Closed walks for free fermions on an infinite chain of linked squares

Each site has one fermion mode, and the number of particles is free. H is the sum of h over all shifts of the site numbers by multiples of 4. Enclose the ground-state energy per cell, e₀, for
  (a) h = (−2c₁†c₂ − 2c₁†c₃ − 2c₂†c₄ − 2c₃†c₄ − c₄†c₅ + h.c.)
  (b) h = (−2c₁†c₂ − 2c₁†c₃ − 2c₂†c₄ − 2c₃†c₄ + c₄†c₅ + h.c.) − c₁†c₁ − c₂†c₂ − c₃†c₃ − c₄†c₄
  (c) h = (−c₁†c₂ − c₁†c₃ − 3c₂†c₄ − 3c₃†c₄ − 2c₄†c₅ + h.c.)

Bounds, including intermediate ones, are rounded outwards (lower ones down, upper ones up). Percentages come from the rounded numbers as printed.

(a) Let T be the one-particle matrix, with traces per cell. Filling its negative levels gives e₀ = (tr T − S)/2, with S = tr |T|. S is bounded through the traces of powers of T, which are sums over closed walks. Here tr T = 0. Applied to each site's unit vector, T, T² and T³ give the nonzero amplitudes (with × marking repeats)
  site 1 (and 4, in another order): {−2 ×2, −1}, {2 ×2, 8, 9}, {−34 ×2, −17, −8 ×2}
  site 2 (and 3): {−2 ×2}, {2 ×2, 8 ×2}, {−34 ×2, −4 ×4}
Their squared norms add up to tr T² = 2·9 + 2·8 = 34, tr T⁴ = 2·153 + 2·136 = 578 and tr T⁶ = 2·2729 + 2·2376 = 10210. By Hölder's inequality, √((tr T²)³/tr T⁴) ≤ S ≤ √(n tr T²) for n sites. That is √(34³/578) ≤ S ≤ √(4·34), or 8.2462 ≤ S ≤ 11.6620.

By the rows' sums of absolute values, every level has a size x between 0 and 5. Sum over the levels a polynomial that is nonnegative there, and whose only odd power is x:
  (x − 2)²(5 − x)(x + 9) = −x⁴ + 57x² − 196x + 180, so S ≤ (−578 + 57·34 + 180·4)/196 = 520/49 ≤ 10.6123
  (x² − 5x + 3)²(x² + 10x + 28) = x⁶ − 41x⁴ + 577x² − 750x + 252, so S ≤ (10210 − 41·578 + 577·34 + 252·4)/750 = 3569/375 ≤ 9.5174
  x(x − 4)²(5 − x)(13x² + 169x + 648) = −13x⁶ + 821x⁴ − 22768x² + 51840x, so S ≥ (13·10210 − 821·578 + 22768·34)/51840 ≥ 8.3391
Finally, e₀ = −S/2.

Hence −4.7587 ≤ e₀ ≤ −4.1695, a gap of 14% of the upper bound's depth below the spectrum's mean (at 0). A grid of wavevectors gives −4.390 (uncertified).

(b) Here tr T = −4. Applied to each site's unit vector, T, T² and T³ give the nonzero amplitudes
  site 1 (and 4): {−2 ×2, −1, 1}, {−2 ×3, 4 ×2, 8, 10}, {−40 ×2, −28, −24, 6 ×2, 8 ×2, 20}
  site 2 (and 3): {−2 ×2, −1}, {−2 ×2, 4 ×2, 8, 9}, {−40 ×2, −25, −24, 4 ×4, 6 ×2}
So tr T² = 2·10 + 2·9 = 38, tr T⁴ = 2·208 + 2·185 = 786 and tr T⁶ = 2·5160 + 2·4537 = 19394. By Hölder's inequality, √(38³/786) ≤ S ≤ √(4·38), or 8.3553 ≤ S ≤ 12.3289.

Now x ≤ 6:
  (2x − 5)²(6 − x)(x + 11) = −4x⁴ + 339x² − 1445x + 1650, so S ≤ (−4·786 + 339·38 + 1650·4)/1445 ≤ 11.3066
  (x² − 7x + 9)²(x² + 14x + 58) = x⁶ − 71x⁴ + 2203x² − 6174x + 4698, so S ≤ (19394 − 71·786 + 2203·38 + 4698·4)/6174 = 4721/441 ≤ 10.7053
  x(x − 4)²(6 − x)(7x² + 98x + 400) = −7x⁶ + 524x⁴ − 16192x² + 38400x, so S ≥ (7·19394 − 524·786 + 16192·38)/38400 ≥ 8.8330
Finally, e₀ = (−4 − S)/2.

Hence −7.3527 ≤ e₀ ≤ −6.4165, a gap of 21% of the upper bound's depth below the spectrum's mean (at −2). A grid of wavevectors gives −7.079.

(c) Here tr T = 0. Applied to each site's unit vector, T, T² and T³ give the nonzero amplitudes
  site 1: {−2, −1 ×2}, {6 ×4}, {−48, −24 ×2, −12 ×2}
  site 2 (and 3): {−3, −1}, {2, 6, 10 ×2}, {−72, −24, −6 ×4}
  site 4: {−3 ×2, −2}, {2 ×2, 6, 22}, {−72 ×2, −48, −12 ×2}
So tr T² = 6 + 2·10 + 22 = 48, tr T⁴ = 144 + 2·240 + 528 = 1152 and tr T⁶ = 3744 + 2·5904 + 12960 = 28512. By Hölder's inequality, √(48³/1152) ≤ S ≤ √(4·48), or 9.7979 ≤ S ≤ 13.8565.

Now x ≤ 8:
  (x − 3)²(8 − x)(x + 14) = −x⁴ + 139x² − 726x + 1008, so S ≤ (−1152 + 139·48 + 1008·4)/726 = 1592/121 ≤ 13.1571
  (x² − 6x + 5)²(x² + 12x + 41) = x⁶ − 57x⁴ + 1191x² − 2160x + 1025, so S ≤ (28512 − 57·1152 + 1191·48 + 1025·4)/2160 = 6029/540 ≤ 11.1649
Finally, e₀ = −S/2.

Hence −5.5825 ≤ e₀ ≤ −4.8989, a gap of 14% of the upper bound's depth below the spectrum's mean (at 0). A grid of wavevectors gives −5.186.